Lower bounds from smaller clusters, for a negative biexciton with hole mass 1.5 and electron mass 1 in a plane

Five point charges move in a continuous plane, with H = Σ pᵢ²/2mᵢ + Σᵢ<ⱼ qᵢqⱼ/rᵢⱼ and ħ = 1. Particles 1 to 5 have charges +1, +1, −1, −1, −1 and masses 1.5, 1.5, 1, 1, 1. E is the bottom of the spectrum, at zero total momentum. No exclusion principle is imposed, as if identical particles were bosons or all had different internal states. Labels such as 13 name groups of particles. Bound E by splitting H.

Bounds are rounded outwards (lower ones down, upper ones up). Gaps, and percentages of them, come from the printed numbers.

If H is split into pieces, E is at least the sum of their ground energies. An attraction −g/r with kinetic energy νk²/2, where the momentum k is conjugate to the separation, has the ground energy −2g²/ν. An isolated pair has ν = 1/mᵢ + 1/mⱼ:
attracting pairs | g | ν | energy alone
13, 14, 15, 23, 24, 25 | 1 | 5/3 | −1.2

Drop the repulsions (12, 34, 35, 45) and divide each particle's kinetic energy equally among its attractions. Rounded down, the pairs get ν₁₃ = ν₁₄ = ν₁₅ = ν₂₃ = ν₂₄ = ν₂₅ = 13/18, so E ≥ −2[6 × 1/(13/18)] ≥ −16.6154. Tuning the shares was found to gain under 1%.

At zero total momentum p₁ can be eliminated, and any combination Σcₙpₙ with cⱼ − cᵢ = 1 (and c₁ = 0) is conjugate to the separation of i and j. A semidefinite program picks
k₁₃ = 0.453p₂ + p₃ + 0.32p₄ + 0.32p₅, ν₁₃ = 1.081
k₁₄ = 0.453p₂ + 0.32p₃ + p₄ + 0.32p₅, ν₁₄ = 1.081
k₁₅ = 0.453p₂ + 0.32p₃ + 0.32p₄ + p₅, ν₁₅ = 1.081
k₂₃ = −0.453p₂ + 0.547p₃ − 0.133p₄ − 0.133p₅, ν₂₃ = 1.081
k₂₄ = −0.453p₂ − 0.133p₃ + 0.547p₄ − 0.133p₅, ν₂₄ = 1.081
k₂₅ = −0.453p₂ − 0.133p₃ − 0.133p₄ + 0.547p₅, ν₂₅ = 1.081
To three decimals, Σνk² is 1.331p₂² + 1.664p₃² + 1.664p₄² + 1.664p₅² + 1.331p₂·p₃ + 1.331p₂·p₄ + 1.331p₂·p₅ + 1.329p₃·p₄ + 1.329p₃·p₅ + 1.329p₄·p₅, and twice the kinetic energy is 1.333p₂² + 1.667p₃² + 1.667p₄² + 1.667p₅² + 1.333p₂·p₃ + 1.333p₂·p₄ + 1.333p₂·p₅ + 1.333p₃·p₄ + 1.333p₃·p₅ + 1.333p₄·p₅. Unrounded, the latter minus the former is positive semidefinite. So E ≥ −2[6 × 1/1.081] ≥ −11.1009.

A triple can also keep part of a repulsion. Each takes a positive part of the kinetic form, which fixes its three ν (rounded here, with their shares of the isolated values; the rest of each is spent in triples that lack that pair). Its energy is at least inf (hφ)/φ for its Hamiltonian h and any φ > 0 (Barta). Here log φ is a polynomial of 255 terms in compactified distances, and Bernstein expansions verify the infimum. With optimized shares:
134 (and likewise 135, 145, 234, 235, 245): potential −0.37/r₁₃ − 0.37/r₁₄ + 0.5/r₃₄, with ν₁₃ = 0.4922 (30%), ν₁₄ = 0.4922 (30%), ν₃₄ = 0.1045 (5.2%). Its pair 13 alone would have −0.5563, and the triple is above −0.56301.
123 (and likewise 124, 125): potential −0.26/r₁₃ − 0.26/r₂₃ + (1/3)/r₁₂, with ν₁₃ = 0.4174 (25%), ν₂₃ = 0.4174 (25%), ν₁₂ = 0.0170 (1.3%). Its pair 13 alone would have −0.3239, and the triple is above −0.35705.
So E ≥ −6 × 0.56301 − 3 × 0.35705 ≥ −4.4493.

From above, 300 correlated Gaussians give E ≤ −2.9687, in ball arithmetic. Relative to that energy:
pieces | E ≥ | gap | seconds
pairs, equal shares | −16.6154 | 460% | –
pairs, mixed momenta | −11.1009 | 274% | 0.02
triples | −4.4493 | 50% | 71
Thus −4.4493 ≤ E ≤ −2.9687, from the row for triples. Triples close 82% of the gap that pairs leave.

The rest is uncertified. The triples' own trial energies add up to −4.4030, so up to about 3.1% of their gap comes from bounding them, and the rest from the splitting. With the repulsions dropped, the best triples would give about −10.5. In the Gaussian state the repulsion is 1.10 (12) and 2.64 (34, 35, 45), or 46% of the pairs' gap of 8.1322. Each triple's mean in that state exceeds its bound. The last column is the loss, relative to |E|, of the best splitting without that triple and its copies.
triple | mean | excess, over all copies | loss without it
134 (×6) | −0.38400 | 1.07406 | 117%
123 (×3) | −0.22160 | 0.40635 | 37%

The relaxations' optimal ⟨1/r⟩, beside the Gaussian state's:
pairs | coupling | pairs' optimum | triples' optimum | Gaussians
12 | +1 | dropped | 0.77 | 1.10
13, 14, 15, 23, 24, 25 | −1 | 3.70 | 1.9 | 1.61
34, 35, 45 | +1 | dropped | 0.53 | 0.879